Freezing one spin at a time: a lower bound for an 11-site piece of the triangular lattice in the Hubbard model

The sites, with one orbital each, lie on a triangular grid:

 1   2   3   4   5
   6       7
 8   9  10
      11

The 15 nearest-neighbour bonds are 1–2–3–4–5, 8–9–10–11, 1–6, 2–6, 3–7, 4–7, 6–8, 6–9, 7–10 and 9–11. The Hamiltonian is H = −t Σ hᵢⱼ + U Σ nᵢ↑nᵢ↓, where hᵢⱼ = Σσ (c†ᵢσ cⱼσ + h.c.) hops along a bond. Here t = 1 and U = 2, so energies are in units of t.

We bound E₀, the lowest energy of this finite lattice model with eight electrons, from below using only 11×11 matrices.

Bounds are rounded outwards (lower ones down, upper ones up), unless marked “about”. Gaps and percentages come from the printed numbers.

The one-electron levels are −2.9811, −2.2059, −1.8794, −0.6711, −0.1978, 0.3473, 1, 1.3184, 1.5321, 1.7376 and 2, so eight free electrons close a shell below a gap of 0.4733. Minimizing the one-body part and the interaction separately gives about −15.48. From above, the best determinant found, which breaks spin symmetry with |n↑ − n↓| up to 0.65, gives −12.613 and a Lanczos vector of spin 0 over 108,900 determinants gives E₀ ≤ −13.080, a correlation energy of 0.467.

Every multiplet has a state with four electrons of each spin. Write H = H↑ + H↓, where H↑ has the up spins' one-body terms and half of the interaction. The down electrons don't move in H↑ (a Falicov–Kimball model), so its minimum is found by freezing them on four sites, raising those by 1, and filling the lowest four levels. H↓ has the same minimum. There are 330 patterns, in 174 symmetry classes, and all were bounded in interval arithmetic in <0.01 s. These are the lowest eight and the highest two. A bond is cut if just one of its ends holds a frozen electron.

frozen on | equivalent patterns | bonds cut | moving electrons there | energy ≥
{1, 3, 5, 11} | 2 | 8 | 0.74 | −6.7716
{1, 3, 8, 11} | 2 | 9 | 0.74 | −6.7691
{1, 3, 5, 7} | 2 | 7 | 0.79 | −6.7443
{1, 2, 8, 11} | 2 | 7 | 0.77 | −6.7213
{1, 5, 8, 11} | 1 | 7 | 0.78 | −6.7130
{1, 5, 7, 9} | 2 | 10 | 0.79 | −6.7123
{1, 6, 8, 11} | 2 | 6 | 0.80 | −6.7074
{1, 3, 7, 11} | 1 | 8 | 0.85 | −6.7053
{2, 6, 9, 10} | 1 | 8 | 1.18 | −6.3510
{2, 4, 6, 9} | 2 | 10 | 1.17 | −6.3442

With {1, 3, 5, 11} frozen, the filled levels are −2.819, −1.977, −1.572 and −0.404, and the next is 0.391. Before rounding, the filled levels add up to the table's first energy, so E₀ ≥ 2×(−6.7716) = −13.5432. That closes 81% of the distance from −15.48 to the upper bound and leaves 99% of the correlation energy.

Nothing yet makes the frozen and the moving electrons share one density, as the two spins do at Sᶻ = 0 in any multiplet. Adding Σ wᵢ(nᵢ↑ − nᵢ↓) to H↑ and subtracting it from H↓ leaves H unchanged, and keeps the halves mirror images. A moving electron now pays wᵢ and a frozen one −wᵢ. The table gives mean densities per spin and site for the pattern above, each rounded on its own, and tuned values of w, with w₁ = 0.

equivalent sites | frozen | moving | trial state | w
1, 11 | 1 | 0.20 | 0.32 | 0
2, 10 | 0 | 0.53 | 0.38 | 0.09
3, 7 | 1/2 | 0.29 | 0.34 | 0.05
4 | 0 | 0.52 | 0.39 | 0.1
5 | 1 | 0.13 | 0.38 | −0.05
6, 9 | 0 | 0.41 | 0.38 | 0.09
8 | 0 | 0.48 | 0.38 | −0.01

lowest patterns now | bonds cut | filled levels' sum ≥ | Σw over the pattern | energy ≥
{3, 5, 6, 7} | 9 | −6.4736 | 0.14 | −6.6136
{1, 2, 8, 10} | 8 | −6.4424 | 0.17 | −6.6124
{2, 4, 8, 10} | 11 | −6.3415 | 0.27 | −6.6115
{1, 7, 9, 10} | 8 | −6.3794 | 0.23 | −6.6094
{2, 4, 5, 9} | 9 | −6.3783 | 0.23 | −6.6083
{1, 2, 8, 11} | 7 | −6.5248 | 0.08 | −6.6048

So E₀ ≥ 2×(−6.6136) = −13.2272, and the gap shrinks by 68%, to 32% of the correlation energy. For other U and electron numbers N the same steps give:

U | N | a lowest pattern at w = 0 | bonds cut | E₀ ≥ | with tuned w | E₀ ≤ (determinant)
−4 | 8 | {2, 4, 8, 10} | 11 | −24.720 | −24.409 | −22.299
0.5 | 8 | {1, 3, 5, 11} | 8 | −14.892 | −14.799 | −14.736
4 | 8 | {1, 3, 5, 11} | 8 | −12.363 | −11.867 | −10.226
8 | 8 | {1, 3, 5, 11} | 8 | −11.059 | −10.435 | −7.370
16 | 8 | {1, 5, 8, 11} | 7 | −10.110 | −9.532 | −5.792
2 | 2 | {5} | 1 | −5.956 | −5.796 | −5.724
2 | 4 | {1, 5} | 3 | −10.181 | −9.807 | −9.470
2 | 6 | {1, 5, 8} | 5 | −13.415 | −12.711 | −12.350
2 | 10 | {1, 3, 6, 9, 10} | 10 | −12.515 | −12.200 | −11.228
2 | 12 | {1, 2, 4, 6, 9, 10} | 9 | −10.094 | −9.447 | −8.520
2 | 14 | {2, 3, 4, 6, 7, 8, 9} | 6 | −5.873 | −5.115 | −4.144